From DQG towards DQG+T1+T2, one inequality at a time: triplet HOP with P–O at 2.4 Å, (8e, 7o)

The model geometry, chosen for the triplet, is Cs, with these bond lengths in Å: P–O 1.65; O–H 0.97. Angle: H–O–P 114°. From there P–O is set to 2.4 Å, the pieces moving rigidly. H is the Coulomb Hamiltonian of 8 electrons in the 7 natural orbitals of a ³A″ CASSCF/cc-pVDZ solution, with 8 inner orbitals (7 a′, 1 a″) kept full. This finite model is defined by its integrals in double precision, and its lower bounds say nothing about the continuum.

Orbitals (Cs labels; main atomic weights):
1 (a″): O 2pπ
2 (a′): σ(O–H); O 2p 65%, H 1s 30%
3 (a′): σ(P–O); O 2p 62%, P 3p 38%
4 (a″): P 3pπ
5 (a′): P 3p
6 (a′): σ*(P–O); P 3p 60%, O 2p 37%
7 (a′): σ*(O–H); H 1s 60%, O 2p 23%

The determinant Φ with occupations |2221100⟩ and unpaired spins up lies at −416.0373 hartree. E is H's lowest triplet eigenvalue, in millihartree (mEh) from there, and −E will be called the correlation energy. Starting from the DQG lower bound, how much does each short violated inequality of type T1 or T2 buy?

Energy bounds are rounded outwards (lower ones down, upper ones up). The gaps and percentages that follow come from the printed numbers.

⟨H⟩ is linear in the one- and two-electron density matrices (the moments), so its minimum under conditions that every state obeys is a lower bound, here certified in interval arithmetic. The minimizing moments are called the optimum. With annihilators a, occupations n = a†a and their total N, ⟨B†B⟩ ≥ 0 for any linear combination B of monomials aa (D), a†a† (Q) or a†a (G). For aaa (T1) or a†aa (T2), the three-electron terms cancel in ⟨B†B + BB†⟩ ≥ 0. With S_z = S = 1, the sum rules are ⟨X(N↑ − 5)⟩ = ⟨X(N↓ − 3)⟩ = ⟨XS₊⟩ = 0 for X = 1 or a†a.

Full CI (298 ³A″ functions) gives a state Ψ with the leading weights |2221100⟩ 0.831, |2201120⟩ 0.098, |2211110⟩ 0.045, |2021102⟩ 0.0083, |1212110⟩ 0.0071, |2111111⟩ 0.0040 and occupations 1.989, 1.974, 1.739, 1.010, 1.000, 0.262, 0.026. Ψ proves E ≤ −106.8051 and is numerically exact, so a lower bound's gap to that is its own slack. DQG gives E ≥ −110.94, a gap of 3.9% of the correlation energy, and DQG+T1+T2 gives E ≥ −106.9530 (0.14%, in 7.7 s). Each step below finds a few monomials that expose a violation in the last optimum, imposes the condition on all their combinations (a small block of its matrix), and minimizes again. Progress is given as a share of the way from DQG to DQG+T1+T2. Moments are uncertified, and those of the DQG optimum include the occupations 1.981, 1.971, 1.738, 1.012, 1.001, 0.267, 0.029.

Step 1. The optimum violates T2 on orbitals 2 [σ(O–H)], 3 [σ(P–O)], 6 [σ*(P–O)] and 7 [σ*(O–H)]. Take B₁ = a†₇↑a₆↓a₂↑ and B₂ = a†₇↑a₇↓a₃↑ (braces are anticommutators).
rounded mean of | Ψ | DQG
{B₁†, B₁} = n₂↑n₆↓(1−n₇↑) + (1−n₂↑)(1−n₆↓)n₇↑ = n₇↑ + n₂↑n₆↓ − n₂↑n₇↑ − n₆↓n₇↑ | 0.1224 | 0.1199
{B₂†, B₂} = n₃↑(1−n₇↑)n₇↓ + (1−n₃↑)n₇↑(1−n₇↓) | 0.0015 | −0.0003
{B₁†, B₂} = [(1−n₇↑) + n₇↑]a†₂↑a†₆↓a₇↓a₃↑ = a†₂↑a†₆↓a₇↓a₃↑ | −0.0085 | −0.0152
The last column's −0.0003 for B₂ is already impossible, and the cross term makes it worse. For B = B₁ + 5B₂, ⟨B†B + BB†⟩ = 0.1199 − 25×0.0003 − 10×0.0152 = −0.0396, against 0.0749 in Ψ. Then E ≥ −110.92, up by 0.02, and 0.5% of the way.

Step 2. The optimum violates T2 on orbitals 2 [σ(O–H)], 3 [σ(P–O)], 6 [σ*(P–O)] and 7 [σ*(O–H)]. Take B₁ = a†₇↑a₇↓a₆↓ and B₂ = a†₃↑a₇↓a₂↓.
rounded mean of | Ψ | after step 1
{B₁†, B₁} = n₆↓(1−n₇↑)n₇↓ + (1−n₆↓)n₇↑(1−n₇↓) = n₇↑ − n₆↓n₇↑ + n₆↓n₇↓ − n₇↑n₇↓ | 0.0009 | −0.0002
{B₂†, B₂} = n₂↓(1−n₃↑)n₇↓ + (1−n₂↓)n₃↑(1−n₇↓) | 0.0002 | −0.0002
{B₁†, B₂} = [n₇↓ + (1−n₇↓)]a†₃↑a†₆↓a₇↑a₂↓ = a†₃↑a†₆↓a₇↑a₂↓ | 0.0002 | 0.0020
The last column's −0.0002 for B₁ is already impossible, and the cross term makes it worse. For B = B₁ − B₂, ⟨B†B + BB†⟩ = −0.0002 − 0.0002 − 2×0.0020 = −0.0044, against 0.0007 in Ψ. Then E ≥ −110.84, up by 0.08, and 2.5% of the way.

Step 3. The optimum violates T2 on orbitals 2 [σ(O–H)], 3 [σ(P–O)] and 7 [σ*(O–H)]. Take B₁ = a†₃↑a₇↓a₂↑ and B₂ = a†₃↓a₇↓a₂↓.
rounded mean of | Ψ | after step 2
{B₁†, B₁} = n₂↑(1−n₃↑)n₇↓ + (1−n₂↑)n₃↑(1−n₇↓) = n₃↑ − n₂↑n₃↑ + n₂↑n₇↓ − n₃↑n₇↓ | 0.0030 | 0.0017
{B₂†, B₂} = n₂↓(1−n₃↓)n₇↓ + (1−n₂↓)n₃↓(1−n₇↓) | 0.0010 | −0.0002
{B₁†, B₂} = −[n₇↓ + (1−n₇↓)]a†₂↑a†₃↓a₃↑a₂↓ = −a†₂↑a†₃↓a₃↑a₂↓ | 0.0014 | 0.0026
The last column's −0.0002 for B₂ is already impossible, and the cross term makes it worse. For B = B₁ − B₂, ⟨B†B + BB†⟩ = 0.0017 − 0.0002 − 2×0.0026 = −0.0037, against 0.0012 in Ψ. Then E ≥ −110.75, up by 0.09, and 4.8% of the way.

Step 4. The optimum violates T2 on orbitals 2 [σ(O–H)], 3 [σ(P–O)], 6 [σ*(P–O)] and 7 [σ*(O–H)]. Take B₁ = a†₃↑a₂↓a₂↑ and B₂ = a†₆↓a₇↓a₂↓.
rounded mean of | Ψ | after step 3
{B₁†, B₁} = n₂↑n₂↓(1−n₃↑) + (1−n₂↑)(1−n₂↓)n₃↑ = n₃↑ + n₂↑n₂↓ − n₂↑n₃↑ − n₂↓n₃↑ | 0.1271 | 0.1241
{B₂†, B₂} = n₂↓(1−n₆↓)n₇↓ + (1−n₂↓)n₆↓(1−n₇↓) | 0.0011 | −0.0005
{B₁†, B₂} = −[n₂↓ + (1−n₂↓)]a†₂↑a†₆↓a₇↓a₃↑ = −a†₂↑a†₆↓a₇↓a₃↑ | 0.0085 | 0.0130
The last column's −0.0005 for B₂ is already impossible, and the cross term makes it worse. For B = B₁ − 6B₂, ⟨B†B + BB†⟩ = 0.1241 − 36×0.0005 − 12×0.0130 = −0.0499, against 0.0647 in Ψ. Then E ≥ −110.65, up by 0.10, and 7.3% of the way.

Step 5. The optimum violates T2 on orbitals 2 [σ(O–H)], 3 [σ(P–O)], 6 [σ*(P–O)] and 7 [σ*(O–H)]. Take B₁ = a†₃↓a₇↓a₂↓ and B₂ = a†₆↑a₇↓a₂↑.
rounded mean of | Ψ | after step 4
{B₁†, B₁} = n₂↓(1−n₃↓)n₇↓ + (1−n₂↓)n₃↓(1−n₇↓) = n₃↓ − n₂↓n₃↓ + n₂↓n₇↓ − n₃↓n₇↓ | 0.0010 | 0.0007
{B₂†, B₂} = n₂↑(1−n₆↑)n₇↓ + (1−n₂↑)n₆↑(1−n₇↓) | 0.0010 | 0.0006
{B₁†, B₂} = −[n₇↓ + (1−n₇↓)]a†₂↓a†₆↑a₃↓a₂↑ = −a†₂↓a†₆↑a₃↓a₂↑ | 0.0000 | −0.0028
In the last column the cross term's size exceeds the Cauchy–Schwarz limit √(0.0007×0.0006) = 0.0006. For B = B₁ + B₂, ⟨B†B + BB†⟩ = 0.0007 + 0.0006 − 2×0.0028 = −0.0043, against 0.0020 in Ψ. Then E ≥ −110.62, up by 0.03, and 8.0% of the way.

Step 6. The optimum violates T2 on orbitals 2 [σ(O–H)], 3 [σ(P–O)], 6 [σ*(P–O)] and 7 [σ*(O–H)]. Take B₁ = a†₃↑a₂↓a₂↑ and B₂ = a†₆↑a₇↑a₂↓.
rounded mean of | Ψ | after step 5
{B₁†, B₁} = n₂↑n₂↓(1−n₃↑) + (1−n₂↑)(1−n₂↓)n₃↑ = n₃↑ + n₂↑n₂↓ − n₂↑n₃↑ − n₂↓n₃↑ | 0.1271 | 0.1241
{B₂†, B₂} = n₂↓(1−n₆↑)n₇↑ + (1−n₂↓)n₆↑(1−n₇↑) | 0.0033 | 0.0010
{B₁†, B₂} = −[n₂↓ + (1−n₂↓)]a†₂↑a†₆↑a₇↑a₃↑ = −a†₂↑a†₆↑a₇↑a₃↑ | 0.0161 | 0.0205
In the last column the cross term's size exceeds the Cauchy–Schwarz limit √(0.1241×0.0010) = 0.0111. For B = B₁ − 4B₂, ⟨B†B + BB†⟩ = 0.1241 + 16×0.0010 − 8×0.0205 = −0.0239, against 0.0511 in Ψ. Then E ≥ −110.57, up by 0.05, and 9.3% of the way.

Step 7. The optimum violates T2 on orbitals 2 [σ(O–H)], 3 [σ(P–O)], 6 [σ*(P–O)] and 7 [σ*(O–H)]. Take B₁ = a†₃↓a₂↓a₂↑ and B₂ = a†₆↓a₇↓a₂↑.
rounded mean of | Ψ | after step 6
{B₁†, B₁} = n₂↑n₂↓(1−n₃↓) + (1−n₂↑)(1−n₂↓)n₃↓ = n₃↓ + n₂↑n₂↓ − n₂↑n₃↓ − n₂↓n₃↓ | 0.1440 | 0.1400
{B₂†, B₂} = n₂↑(1−n₆↓)n₇↓ + (1−n₂↑)n₆↓(1−n₇↓) | 0.0031 | 0.0007
{B₁†, B₂} = [n₂↑ + (1−n₂↑)]a†₂↓a†₆↓a₇↓a₃↓ = a†₂↓a†₆↓a₇↓a₃↓ | −0.0153 | −0.0198
In the last column the cross term's size exceeds the Cauchy–Schwarz limit √(0.1400×0.0007) = 0.0099. For B = B₁ + 5B₂, ⟨B†B + BB†⟩ = 0.1400 + 25×0.0007 − 10×0.0198 = −0.0405, against 0.0685 in Ψ. Then E ≥ −110.55, up by 0.02, and 9.8% of the way.

Step 8. The optimum violates T1 on orbitals 1 [O 2pπ], 2 [σ(O–H)] and 7 [σ*(O–H)]. For B = a₇↑a₂↑a₁↓, {B†, B} = n₁↓n₂↑n₇↑ + (1−n₁↓)(1−n₂↑)(1−n₇↑) = 1 − n₁↓ − n₂↑ − n₇↑ + n₁↓n₂↑ + n₁↓n₇↑ + n₂↑n₇↑ has the mean 0.0004 in Ψ, but −0.0011 in that optimum. Then E ≥ −110.50, up by 0.05, and 11% of the way.

Some later steps, taken in the same way:
step | type | the block's lowest eigenvalue | E ≥ | of the way | gap over −E
10 | T1 | −0.0014 | −110.36 | 15% | 3.3%
15 | T2 | −0.0011 | −110.20 | 19% | 3.2%
20 | T1 | −0.0013 | −110.00 | 24% | 3.0%
30 | T1 | −0.00090 | −109.78 | 29% | 2.8%
40 | T2 | −0.00060 | −109.51 | 36% | 2.5%

At step 10, withdrawing the block of step 1, 2, 3, 4, 5, 6, 7 or 8 would cost 0.02, 0.13, 0.04, 0.09, 0.08, 0.04, 0.01 or 0.06 mEh. After step 40, the whole matrices still have an eigenvalue of −0.0029 in T1 and −0.0055 in T2.